Anticommutation bounds for the Kitaev–Heisenberg model on an 8-site fragment of the triangular lattice

With Pauli matrices X, Y, Z on 8 sites, H is the sum of
2XᵢXⱼ − YᵢYⱼ − ZᵢZⱼ on i–j = 1–2, 3–5, 4–6, 7–8
−XᵢXⱼ + 2YᵢYⱼ − ZᵢZⱼ on i–j = 3–4, 5–6
−XᵢXⱼ − YᵢYⱼ + 2ZᵢZⱼ on i–j = 2–3, 4–5, 6–7
Bound its lowest eigenvalue E₀.

Bounds, including those on the stars' eigenvalues, are rounded outwards (lower ones down, upper ones up). Percentages come from the printed bounds.

The 27 terms alone give E₀ ≥ −9×2 − 18×1 = −36. If strings P anticommute in pairs, (Σ cP)² = Σ c². Split H into such groups, and add up their minima:
  2X₁X₂ + 2Z₂Z₃ ≥ −√8
  −Y₁Y₂ ≥ −1
  −Z₁Z₂ − X₂X₃ ≥ −√2
  2X₃X₅ + 2Y₃Y₄ + 2Z₄Z₅ ≥ −√12
  −Y₃Y₅ − Z₃Z₄ − X₄X₅ ≥ −√3
  −Z₃Z₅ − X₃X₄ − Y₂Y₃ ≥ −√3
  2X₄X₆ + 2Y₅Y₆ + 2Z₆Z₇ ≥ −√12
  −Y₄Y₆ − Z₅Z₆ − X₆X₇ ≥ −√3
  −Z₄Z₆ − X₅X₆ − Y₄Y₅ ≥ −√3
  2X₇X₈ − Y₆Y₇ ≥ −√5
  −Y₇Y₈ ≥ −1
  −Z₇Z₈ ≥ −1
So E₀ ≥ −√8 − 3×1 − √2 − 2×√12 − 4×√3 − √5 ≥ −23.336.

Halving some terms between two groups does better:
  2X₁X₂ + Z₂Z₃ ≥ −√5
  −Y₁Y₂ − 0.5X₂X₃ ≥ −√1.25
  −Z₁Z₂ − 0.5Y₂Y₃ ≥ −√1.25
  X₃X₅ + Y₃Y₄ + Z₂Z₃ ≥ −√3
  X₃X₅ + Y₃Y₄ + Z₄Z₅ ≥ −√3
  −0.5Y₃Y₅ − 0.5Z₃Z₄ − 0.5X₂X₃ ≥ −√0.75
  −0.5Y₃Y₅ − 0.5Z₅Z₆ − 0.5X₄X₅ ≥ −√0.75
  −0.5Z₃Z₅ − 0.5X₃X₄ − 0.5Y₂Y₃ ≥ −√0.75
  −0.5Z₃Z₅ − 0.5X₅X₆ − 0.5Y₄Y₅ ≥ −√0.75
  X₄X₆ + Y₅Y₆ + Z₄Z₅ ≥ −√3
  X₄X₆ + Y₅Y₆ + Z₆Z₇ ≥ −√3
  −0.5Y₄Y₆ − 0.5Z₃Z₄ − 0.5X₄X₅ ≥ −√0.75
  −0.5Y₄Y₆ − 0.5Z₅Z₆ − 0.5X₆X₇ ≥ −√0.75
  −0.5Z₄Z₆ − 0.5X₃X₄ − 0.5Y₄Y₅ ≥ −√0.75
  −0.5Z₄Z₆ − 0.5X₅X₆ − 0.5Y₆Y₇ ≥ −√0.75
  2X₇X₈ + Z₆Z₇ ≥ −√5
  −Y₇Y₈ − 0.5X₆X₇ ≥ −√1.25
  −Z₇Z₈ − 0.5Y₆Y₇ ≥ −√1.25
So E₀ ≥ −2×√5 − 4×√1.25 − 4×√3 − 8×√0.75 ≥ −22.801.

Or split H into stars, each with half of each of one site's bonds. Their lowest eigenvalues are at least −2 for {1,8}, −2.68 for {2,7} and −3.346 for {3,4,5,6}, so E₀ ≥ −22.744.

From above, take a stabilizer state with Y₁Y₂ = Y₃Y₅ = Y₄Y₆ = Y₇Y₈ = +1 and X₁X₂ = X₃X₅ = X₄X₆ = X₇X₈ = −1. Then Z₁Z₂ = −X₁X₂·Y₁Y₂ = +1, Z₃Z₅ = −X₃X₅·Y₃Y₅ = +1, Z₄Z₆ = −X₄X₆·Y₄Y₆ = +1 and Z₇Z₈ = −X₇X₈·Y₇Y₈ = +1. The other 15 terms average 0, as each anticommutes with one of these (X₃X₄ with Y₃Y₅, Y₃Y₄ with X₃X₅, Z₃Z₄ with X₃X₅, X₅X₆ with Y₃Y₅, Y₅Y₆ with X₃X₅, Z₅Z₆ with X₃X₅, X₂X₃ with Y₁Y₂, Y₂Y₃ with X₁X₂, …). So E₀ ≤ −4×2 − 8×1 = −16.

Diagonalization certifies −18.64824 ≤ E₀ ≤ −18.64823. Relative to that upper bound, the groups are 22% off, the stars 22% and the stabilizer state 14%. A moment bound minimizes ⟨H⟩ requiring only ⟨O†O⟩ ≥ 0, for O in the span of 1 and:
  the 24 single Paulis (48 moments after symmetry): E₀ ≥ −29.001, 56% off
  the 27 terms, knowing only which anticommute (Lovász): E₀ ≥ −22.739, 22% off
  the terms, with their true products (129 moments): E₀ ≥ −19.249, 3.2% off
  + all strings on a site or bond (282 moments): E₀ ≥ −18.771, 0.66% off
  + products of touching terms (660 moments, 0.6 s): E₀ ≥ −18.6498, 0.0084% off
  + products of any two terms (1545 moments, 9 s): E₀ ≥ −18.64824, <0.001% off

Uncertified means of each type of term:
term | Lovász | last relaxation | a ground state
XX on 1–2, 3–5, 4–6, … | −0.725 | −0.797 | −0.797
YY on 1–2, 3–5, 4–6, … | 0.725 | 0.784 | 0.784
ZZ on 1–2, 3–5, 4–6, … | 0.725 | 0.731 | 0.731
XX on 3–4, 5–6 | 0.601 | 0.658 | 0.658
YY on 3–4, 5–6 | −0.601 | −0.650 | −0.650
ZZ on 3–4, 5–6 | 0.601 | 0.524 | 0.524
XX on 2–3, 4–5, 6–7 | 0.528 | 0.043 | 0.043
YY on 2–3, 4–5, 6–7 | 0.528 | 0.024 | 0.024
ZZ on 2–3, 4–5, 6–7 | −0.528 | −0.175 | −0.175